Temple and Schur bounds for Fe₄ as a sulfide-bridged cubane

Sites 1, 2 are Fe²⁺ (s = 2); sites 3, 4 are Fe³⁺ (s = 5/2). H = Σ J Sᵢ·Sⱼ over 6 bonds (model values, cm⁻¹):
J = 250 on 1–4, 2–4, 3–4
J = 220 on 1–3
J = 200 on 2–3
J = 50 on 1–2
Bound E(S), the lowest energy of total spin S, and find the ground state's spin.

Bounds are rounded outwards (lower ones down, upper ones up), and the squared elements w and the terms of Schur's sum are rounded up. Errors and differences come from the printed numbers.

With S(…) summing spins, H is H₀ = 50 S₁·S₂ + 200 S(1,2)·S₃ + 250 S(1,2,3)·S₄ plus V = 20 S₁·S₃. If S(1,2) and S(1,2,3) have spins a and b, H₀ has Kambe's levels ε = −75 a(a+1) − 25 b(b+1) + 125 S(S+1) − 2268.75. Also 20 S₁·S₃ ≥ −20×2×(5/2 + 1) = −140.

By Weyl, a sector's nth level is at least its nth ε − 140; ρ is this bound for n = 2. Its first Kambe state has ⟨H⟩ = η ≥ E, where each bond of V adds J × projection factors × the dot product of the groups it joins. V's squared elements w to other states follow from 6j symbols, and only nonzero ones are listed. Temple gives E ≥ η − Σw/(ρ − η) if η < ρ. The Schur complement gives E ≥ L if L < ρ and Σ w/(ε − 140 − L) ≤ η − L.

S = 0, 5 multiplets: (a, b) = (4, 5/2) at ε = −3987.5, (3, 5/2) at −3387.5, (2, 5/2) at −2937.5, (1, 5/2) at −2637.5, …
  η = −3987.5 + 20×(1/2)×(−10) = −4087.5, and ρ = −3527.5.
  To (3, 5/2) at −3387.5: w = 20²×20/7 < 1143
  Temple: E ≥ −4087.5 − 1143/560 ≥ −4089.55.
  Schur: L = −4089.54 works, as 1143/562.04 ≤ 2.034 ≤ 2.04.

S = 1, 13 multiplets: (a, b) = (4, 7/2) at ε = −3912.5, (4, 5/2) at −3737.5, (4, 3/2) at −3612.5, (3, 7/2) at −3312.5, …
  η = −3912.5 + 20×(1/2)×(−13/2) = −3977.5, and ρ = −3877.5.
  To (3, 7/2) at −3312.5: w = 20²×495/112 < 1768
  Temple: E ≥ −3977.5 − 1768/100 ≥ −3995.18.
  Schur: L = −3980.85 works, as 1768/528.35 ≤ 3.347 ≤ 3.35.

Diagonalization certifies −4089.28766 ≤ E(0) ≤ −4089.28765. Errors from that upper end, relative to η − E ≈ −4087.5 + 4089.28765 = 1.78765, with Schur and Ritz keeping the lowest Kambe states exactly:
  Weyl: ≥ −4127.5 (2138%)
  Temple: ≥ −4089.55 (15%)
  1 state: ≥ −4089.54 (14%), ≤ −4087.5 (100%)
  2 states: ≥ −4089.28839 (0.041%), ≤ −4089.2807 (0.39%)
  3 states: ≥ −4089.28766 (<0.01%), ≤ −4089.28763 (<0.01%)
Second-order perturbation theory, −4087.5 − 1143/600 ≈ −4089.41, is too low by 6.8% of η − E.

For other spins Weyl gives E(2) ≥ −3777.5 from (4, 9/2), E(3) ≥ −3302.5 from (4, 11/2), E(4) ≥ −2627.5 from (4, 13/2), and no less for the rest. So S = 0 is lowest, by between −3980.85 + 4089.28765 = 108.43765 and −3977.5 + 4089.28766 = 111.78766 cm⁻¹.